Hydrogen in a hard sphere with a cubic field and an electric field

In atomic units and without spin, H = ½p² − 1/r + 0.1(x⁴ + y⁴ + z⁴ − 3x²y² − 3y²z² − 3z²x²) + z in the continuum ball r < 2, with ψ = 0 at its wall. Enclose E, the lowest level with L_z ≡ 0 mod 4 and even parity in y. Levels are counted within that sector.

Bounds are rounded outwards (lower ones and floors down, upper ones up). Gaps come from the printed numbers.

Split off U = 0.1(x⁴ + y⁴ + z⁴ − 3x²y² − 3y²z² − 3z²x²) + z, which is at least −16/15 − 2 = −46/15 in the ball. The rest separates, and local energies bound its first levels:
level | orbital (m) | at least | with U = −46/15
1 | 1s | −0.126 | −3.193
2 | 2p (0) | 1.576 | −1.491
3 | 3d (0) | 3.327 | 0.260
4 | 2s | 3.327 | 0.260
5 | 4f (0) | 5.342 | 2.275

Try f = (2 − r)Y(0, 0), where Y(ℓ, m) are normalized spherical harmonics with Condon–Shortley signs, taken real and going as cos mφ.
  (x⁴ + y⁴ + z⁴ − 3x²y² − 3y²z² − 3z²x²)Y(0, 0) = r⁴[(√35/21)Y(4, 4) + (1/3)Y(4, 0)], and ⟨r⁴⟩ = 40/21.
  zY(0, 0) = r[(√3/3)Y(1, 0)], and ⟨r⟩ = 1.
With ⟨½p²⟩ = 5/4 and ⟨1/r⟩ = 5/4, E ≤ 1.25 − 1.25 ≤ 0.000, and the variance is 1.023. Temple's bound E ≥ ⟨H⟩ − variance/(ρ − ⟨H⟩) needs a floor ρ under level 2 but above ⟨H⟩, and −1.491 is too low.

To raise it, replace U by sU − (46/15)(1 − s), so that every level rises with s. A floor ρ for one level then stays valid at larger s. There, each negative root of (H − ρ)v = μ(H − ρ)²v in a basis gives a floor ρ + 1/μ for one of the levels below (Lehmann). With 184 polynomials, and each s chosen beforehand from their Ritz values:
s | floor used | new floors, from level 1 | seconds, given the matrices
0.6 | 2.275 for level 5 | −1.414, 0.303, 2.081, 2.160 | 0.01
1 | 2.081 for level 3 | −0.296, 1.460 | 0.01
With ρ = 1.460 as the floor for level 2, the single function f gives about 0.0000 − 1.023/1.46, so E ≥ −0.71. Three orthogonal functions, each normalized, do better:
function | row of H | row of H² | coefficient
(2 − r)Y(0, 0) | 0, 0.661, 0.617 | 1.023, 3.585, 1.350 | 20
(2 − r)(r − 1)Y(0, 0) | 0.661, 3.500, 0.408 | 3.585, 20.614, 3.164 | −3
r(2 − r)Y(1, 0) | 0.617, 0.408, 1.750 | 1.350, 3.164, 6.288 | −1
That mixture has ⟨H⟩ ≈ −68.302/410 ≈ −0.167, ⟨H²⟩ ≈ 135.798/410 ≈ 0.331 and variance 0.303, so −0.36 ≤ E ≤ −0.16.

Lehmann's lower bound is Temple's for the best mixture. Here it and Ritz's upper bound use polynomials in r, x, y and z that vanish at the wall, and Δ ≈ 1.76 is the distance to level 2.
degree | functions | Lehmann from 1.460 | Ritz | gap/Δ | seconds, given the matrices
1 | 1 | −0.71 | 0.01 | 0.41 | 0.004
2 | 3 | −0.351 | −0.266 | 0.048 | 0.003
3 | 6 | −0.3006 | −0.2927 | 0.0045 | 0.004
4 | 10 | −0.3002 | −0.2944 | 0.0033 | 0.006
5 | 16 | −0.2981 | −0.2954 | 0.0015 | 0.007
7 | 34 | −0.295791 | −0.295772 | 1.1e-5 | 0.005
9 | 61 | −0.2957761 | −0.2957741 | 1.1e-6 | 0.005
11 | 100 | −0.295774270 | −0.295774250 | 1.1e-8 | 0.009
The first floor, −1.491, is below E itself.

The best function has ⟨x⁴ + y⁴ + z⁴ − 3x²y² − 3y²z² − 3z²x²⟩ ≈ −0.0244 (f has 0) and ⟨z⟩ ≈ −0.335 (f has 0), and its largest weights are 0.9079 on Y(0, 0), 0.0894 on Y(1, 0), 0.0025 on Y(2, 0), 9.8e-5 on Y(4, 0) and 5.1e-5 on Y(4, 4) (uncertified).

Scaling the applied fields:
factor | steps in s | level 2's floor before | after | lower | upper
0.1 | 1 | 1.269 | 1.574 | −0.12673 | −0.12672
0.3 | 1 | 0.656 | 1.563 | −0.14051 | −0.14050
0.7 | 2 | −0.571 | 1.514 | −0.20916 | −0.20915
1 | 2 | −1.491 | 1.460 | −0.29578 | −0.29577
1.3 | 3 | −2.411 | 1.396 | −0.41105 | −0.41104